Partition function of an Ising spin glass on a 2×6 patch of the triangular lattice

Spins σ = ±1 on sites a to l have H = −ΣJσσ′ over 21 bonds.
J = 1: ab, ah, bc, bh, ci, cj, de, dj, dk, el, gh, ij, jk, kl
J = −1: ag, bi, cd, ef, ek, fl, hi
Bound ln Z at kT = 1.

Bounds are rounded outwards (lower ones down, upper ones up), and the gaps between them come from the printed numbers.

As a trial state, keep only the tree ab, bh, cj, dk, ef, fl, gh, hi, ij, jk, kl. Correlations multiply along it, with t = tanh(1) = 0.7616, so the other bonds' J⟨σσ⟩ are: ag via bh, −t³; ah via b, t²; bc via hij, −t⁴; bi via h, t²; cd via jk, −t³; ci via j, t²; de via klf, t⁴; dj via k, t²; ek via fl, −t³; el via f, t². Gibbs–Bogoliubov adds (5t² − 3t³)/T to 12 ln 2 + 11 ln cosh(1), so ln Z ≥ 14.664. Retuning the tree's correlations gives 15.437, with gh moving most, to 0.05.

If a random tree contains each bond with probability ρ, then H is the mean of tree models with couplings J/ρ, and convexity bounds ln Z from above. With the two trees
ag, bc, bh, bi, dj, ek, el, fl, gh, ij, jk
ab, ag, ah, cd, ci, cj, de, dk, ef, hi, kl
equally likely, ln Z ≤ 12 ln 2 + 10 ln cosh(2) + ln cosh(1) ≤ 22.002. Over all 17,711 spanning trees, ρ is the effective resistance: 89/199 on cj; about 0.45 on ci, dj, bi, dk, bh, ek; about 0.47 on ah, el; about 0.55 on cd, ij, bc, jk, de, hi; about 0.56 on ab, kl; about 0.62 on ag, ef, fl, gh. The unrounded values give 21.958.

Any n sites can hold Σρ ≤ n − 1, and within that limit the best ρ evens out |J|/ρ. The densest part is the whole graph, with Σ|J| = 21 for eleven tree bonds. So ln Z ≤ 12 ln 2 + 11 ln cosh(21/11) ≤ 21.933, whatever the signs.

Splitting Z by the relative signs of some spins merges them into one, which feels the sum of their fields. Each line bounds one branch's ln Z with its own best ρ, after any constant ΣJσσ′/T among the merged spins.
e = k: field 2d − f + j + 2l; −1 + 11 ln 2 + 10 ln cosh(2) ≤ 19.875
e = −k: field −f − j; 1 + 11 ln 2 + 7 ln cosh(13/7) + 3 ln cosh(1) ≤ 18.243
e = k = c: field b + d − f + i + 2j + 2l; −1 + 10 ln 2 + 9 ln cosh(2) ≤ 17.8565
e = k = −c: field −b + 3d − f − i + 2l; −1 + 10 ln 2 + ln cosh(3) + 2 ln cosh(2) + 6 ln cosh(11/6) ≤ 17.8834
e = −k = c: field b − d − f + i; 1 + 10 ln 2 + 5 ln cosh(9/5) + 2 ln cosh(3/2) + 2 ln cosh(1) ≤ 16.1790
e = −k = −c: field −b + d − f − i − 2j; 1 + 10 ln 2 + 7 ln cosh(2) + 2 ln cosh(1) ≤ 18.0741
e = k = c = i: field d − f − h + 3j + 2l; 9 ln 2 + ln cosh(3) + 3 ln cosh(2) + 3 ln cosh(5/3) + ln cosh(1) ≤ 15.983
e = k = c = −i: field 2b + d − f + h + j + 2l; −2 + 9 ln 2 + 6 ln cosh(2) + 2 ln cosh(3/2) ≤ 13.900
e = k = −c = i: field −2b + 3d − f − h + j + 2l; −2 + 9 ln 2 + ln cosh(3) + 7 ln cosh(2) ≤ 15.823
e = k = −c = −i: field 3d − f + h − j + 2l; 9 ln 2 + ln cosh(3) + 3 ln cosh(2) + 3 ln cosh(5/3) + ln cosh(1) ≤ 15.983
e = −k = c = i: field −d − f − h + j; 2 + 9 ln 2 + 3 ln cosh(5/3) + 2 ln cosh(3/2) + 3 ln cosh(1) ≤ 14.277
e = −k = c = −i: field 2b − d − f + h − j; 9 ln 2 + 4 ln cosh(2) + 2 ln cosh(3/2) + 2 ln cosh(1) ≤ 14.117
e = −k = −c = i: field −2b + d − f − h − j; 9 ln 2 + 4 ln cosh(2) + 2 ln cosh(3/2) + 2 ln cosh(1) ≤ 14.117
e = −k = −c = −i: field d − f + h − 3j; 2 + 9 ln 2 + ln cosh(3) + ln cosh(2) + 3 ln cosh(5/3) + 3 ln cosh(1) ≤ 16.200
The table sums Z over these branches and those of further splits, giving each its own retuned tree for the lower bound. The spins are picked greedily for the upper bound, in an untimed search. Gaps are relative to ln Z − 12 ln 2, which by enumeration is 7.418.
spins merged | ln Z ≥ | ln Z ≤ | gap | time
ek | 15.501 | 20.054 | 61% | 0.1 s
ekc | 15.598 | 19.097 | 47% | 0.2 s
ekci | 15.637 | 17.533 | 26% | 0.3 s
ekcid | 15.650 | 17.027 | 19% | 0.6 s
ekcida | 15.688 | 16.997 | 18% | 1 s
ekcidah | 15.734 | 15.747 | 0.18% | 0.7 s
ekcidahf | 15.736 | 15.737 | 0.013% | 0.2 s

Of ten rings of 3 bonds, agh, bci, cdj, dek and ekl are frustrated; of nine rings of 4 bonds, abhg, bcih, bcji, cdji, cdkj, dekj and eflk are frustrated. Enumeration gives the levels −13 (×8), −11 (×34), −9 (×110), −7 (×262), … and ln Z = 15.736. Bethe's choice ρ = 1 gives 17.427, which the bounds already show to be too high. At other temperatures, without branching, ln Z is bounded as follows.
T | tree ≥ | exact | reweighted ≤
4 | 8.74 | 8.95 | 9.53
2 | 10.19 | 10.63 | 12.72
1/2 | 28.11 | 28.16 | 42.70
1/4 | 54.08 | 54.08 | 84.70